A moment bootstrap for the pair-hopping model on the cross-linked ladder at n = 1

Spin-½ electrons move on an infinite one-dimensional lattice with sites A and B in each cell. Each cell's bonds, with the far end's cell offset in brackets, are of three types:
  α (legs): A–A(1), B–B(1), with t = 1, W = 2
  β (rungs): A–B, with t = 0.5, W = 0.5
  γ (diagonals): A–B(1), B–A(1), with t = −0.2, W = 0.08
Each site has five bonds.

  H = Σ_bonds [−t T_ij − W P_ij] + Σ_sites U d_i,

with T_ij = Σ_σ (c†_iσ c_jσ + h.c.), n_i = n_i↑ + n_i↓, d_i = n_i↑ n_i↓ and P_ij = c†_i↑ c†_i↓ c_j↓ c_j↑ + h.c. Here U = −2. There is n = 1 electron per site, and e is the ground-state energy per site. Which families of operators raise the lower bound on e most?

Bounds on e are rounded outwards (lower ones down, upper ones up). Gaps and percentages come from the rounded bounds.

For any operators O_a, the matrix ⟨O_a† O_b⟩ is positive semidefinite. The expectation values (moments) of a ground state averaged over the symmetries of H obey this. So the least energy of all symmetric moments that do, and that have the given density, is a lower bound, which a sum of squares certifies. Sites are named by position, so B1 is site B of cell 1. The equation of motion
  [c↑(A1), H] = −[c↑(A0) + c↑(A2)] + 0.2 [c↑(B0) + c↑(B2)] − 2 n↓(A1) c↑(A1) − 0.5 c↑(B1) − 2 c†↓(A1) [c↓(A0) c↑(A0) + c↓(A2) c↑(A2)] − 0.08 c†↓(A1) [c↓(B0) c↑(B0) + c↓(B2) c↑(B2)] − 0.5 c†↓(A1) c↓(B1) c↑(B1)
suggests which O to try.

Positive density matrices on single bonds, kept throughout, give e ≥ −5.0090. At that optimum the amplitudes g = ⟨c†_i↑ c_j↑⟩ around a site have Σg² = 5 × 0.4336² ≈ 0.940, above Pauli's limit ⟨n↑⟩(1 − ⟨n↑⟩) = 0.500 × 0.500 ≈ 0.250. Operators are taken from windows: those of radius 0 to 2, counted in bonds, around the sites A0 B0 A1 B1 A2 hold 5, 10 and 14 sites. Taking as O every c_i and c†_i in the largest window gives −4.3382. That optimum has Σg² = 2 × 0.270² + 0.192² + 2 × 0.000² ≈ 0.183. The site is empty, spin up, spin down or doubly occupied with probabilities 0.4604, 0.0396, 0.0396 and 0.4604, for which Cauchy–Schwarz allows 0.0396(√0.4604 + √0.4604)² ≈ 0.073, so no state has these moments. Adding b_iσ = (2n_i,−σ − 1)c_iσ gives −3.8612. With windows of radius 0, 1 and 2 this bound is −3.9073, −3.8667 and −3.8612.

Upper bounds come from trial states. Uncorrelated sites, filled at random so as to minimize just the on-site terms, have energy −1. A BCS state (on-site pair amplitudes up to 0.42) gives e ≤ −2.6037. Matrix-product states of bond dimension 16, 40 and 100 give e ≤ −2.7233, −2.8004 and −2.8095. A gap is the distance from a lower bound to −2.8095, relative to the energy −1 + 2.8095 = 1.8095 gained over the uncorrelated sites.

Each round now tries every remaining family and keeps the best. One-site operators fill the window of radius 1, and the others that of radius 0, which has 8 bonds. Here a pair i, j is a bond; a triple i, j, k is any three connected sites; l is two bonds from i; ñ_i = n_i − 1; S is the spin. Adjoints and all spin components are included. The 4-site ρ is the density matrix of the sites A0 B0 A1 B1. A ground state also has ⟨[H, O]⟩ = 0, which is tried for number-conserving O of low degree whose equation needs no new moments. Trials above a size limit were skipped. Each entry is the rise of the rounded lower bound, in percent of the distance 1.0517 from −3.8612 to the upper bound, and 0 stands for anything under 0.05.
family | new moments at first | round 1 | round 2 | round 3 | round 4 | round 5 | round 6
{n_i, n_i², S_i, c†_i c_j} | 98 | 46.4 | kept | kept | kept | kept | kept
{c_i c_i, c_i c_j} | 47 | 34.5 | 3.1 | 0 | 0 | 0 | 0
ñ_i c_j | 103 | 22.2 | 0.5 | 2.7 | 2.8 | kept | kept
S_i c_j | 122 | 4.8 | 2.9 | 2.1 | 1.0 | 0.7 | kept
c†_i c_j c_j | 112 | 46.1 | 11.9 | 11.9 | kept | kept | kept
S_i b_j | 122 | 4.7 | 1.8 | 0.4 | 0.2 | 0.2 | not tried
c†_i c_j c_k | 726 | 8.3 | 20.0 | kept | kept | kept | kept
c†_i c_l | 9 | 0 | 4.8 | 0.8 | 0 | 0.1 | 0.2
S_i c_l | 54 | 0.1 | 1.6 | 0.2 | 0.1 | 0.1 | 0
4-site ρ | 270 | 26.6 | 4.2 | 0.1 | 0 | 0 | 0
⟨[H, O]⟩ = 0 | 0 | no equations | no equations | no equations | 0.1 | 0 | 0.1
Once {n_i, n_i², S_i, c†_i c_j} is in, the gain from c†_i c_j c_k grows from 8.3% to 20.0%. Once {n_i, n_i², S_i, c†_i c_j} is in, the gain from c†_i c_l grows from 0% to 4.8%. Most of what c†_i c_j c_j offered in round 1 is also supplied by {n_i, n_i², S_i, c†_i c_j}. Most of what {c_i c_i, c_i c_j} offered in round 1 is also supplied by {n_i, n_i², S_i, c†_i c_j}.

In the ladder each row adds to those above it. The last columns are some uncertified means at one optimum. Sums and limits use their unrounded values.
added | moments | largest matrix | seconds for this solve alone | lower bound | gap | d_i | T_ij on α | P_ij on α | T_ij on β | T_ij on γ | Σg² | its Cauchy–Schwarz limit
bonds only | 26 | 4 | <0.1 | −5.0090 | 122% | 0.374 | 1.735 | 0.749 | 1.735 | −1.735 | 0.940 | 0.188
c_i | 36 | 14 | <0.1 | −4.3382 | 84% | 0.460 | 1.080 | 0.921 | 0.766 | 0.000 | 0.183 | 0.073
b_i | 56 | 28 | <0.1 | −3.8612 | 58% | 0.447 | 0.815 | 0.893 | 0.299 | −0.022 | 0.089 | 0.095
{n_i, n_i², S_i, c†_i c_j} | 154 | 37 | 0.1 | −3.3735 | 31% | 0.449 | 0.682 | 0.785 | 0.207 | −0.058 | 0.061 | 0.092
c†_i c_j c_k | 818 | 82 | 2 | −3.1636 | 20% | 0.440 | 0.821 | 0.638 | 0.231 | −0.062 | 0.088 | 0.106
c†_i c_j c_j | 934 | 98 | 3 | −3.0380 | 13% | 0.443 | 0.776 | 0.612 | 0.199 | −0.050 | 0.078 | 0.101
ñ_i c_j | 998 | 114 | 3 | −3.0085 | 11% | 0.441 | 0.772 | 0.608 | 0.191 | −0.053 | 0.077 | 0.103
S_i c_j | 1072 | 130 | 4 | −3.0011 | 11% | 0.443 | 0.762 | 0.608 | 0.182 | −0.052 | 0.075 | 0.101
c†_i c_l | 1078 | 130 | 4 | −2.9995 | 11% | 0.443 | 0.762 | 0.605 | 0.185 | −0.053 | 0.075 | 0.101
all the others at once | 1784 | 150 | 11 | −2.9954 | 10% | 0.441 | 0.773 | 0.601 | 0.179 | −0.046 | 0.077 | 0.104
A spin with five neighbours has Σ_j S_i·S_j ≥ −1.75. In the row 'c_i', a site holds a spin with probability 0.079, which allows −0.138, yet the sum is −0.199. The later rows respect this to 0.01.

From the bound −2.9995 after round 6, leaving out c†_i c_j c_j costs 0.1159; c_i costs 0.0334; ñ_i c_j costs 0.0276; c†_i c_j c_k costs 0.0172; {n_i, n_i², S_i, c†_i c_j} costs 0.0134; b_i costs 0.0104; S_i c_j costs 0.0080; c†_i c_l costs 0.0016.

The gap 0.1859 of the best bound splits among the terms of H by the difference of their uncertified means:
term | coefficient per site | mean in the bound | in the best trial state | part of the gap
d_i | −2 | 0.441 | 0.442 | −0.002
T_ij on α bonds | −1 | 0.773 | 0.718 | 0.055
P_ij on α bonds | −2 | 0.601 | 0.523 | 0.156
T_ij on β bonds | −0.25 | 0.179 | 0.200 | −0.005
P_ij on β bonds | −0.25 | 0.258 | 0.310 | −0.013
T_ij on γ bonds | 0.2 | −0.046 | −0.054 | −0.002
P_ij on γ bonds | −0.08 | 0.248 | 0.288 | −0.003

Result: −2.9954 ≤ e ≤ −2.8095, a gap of 10%. The best mean-field energy found, −2.6037, is too high by 0.2058 to 0.3917.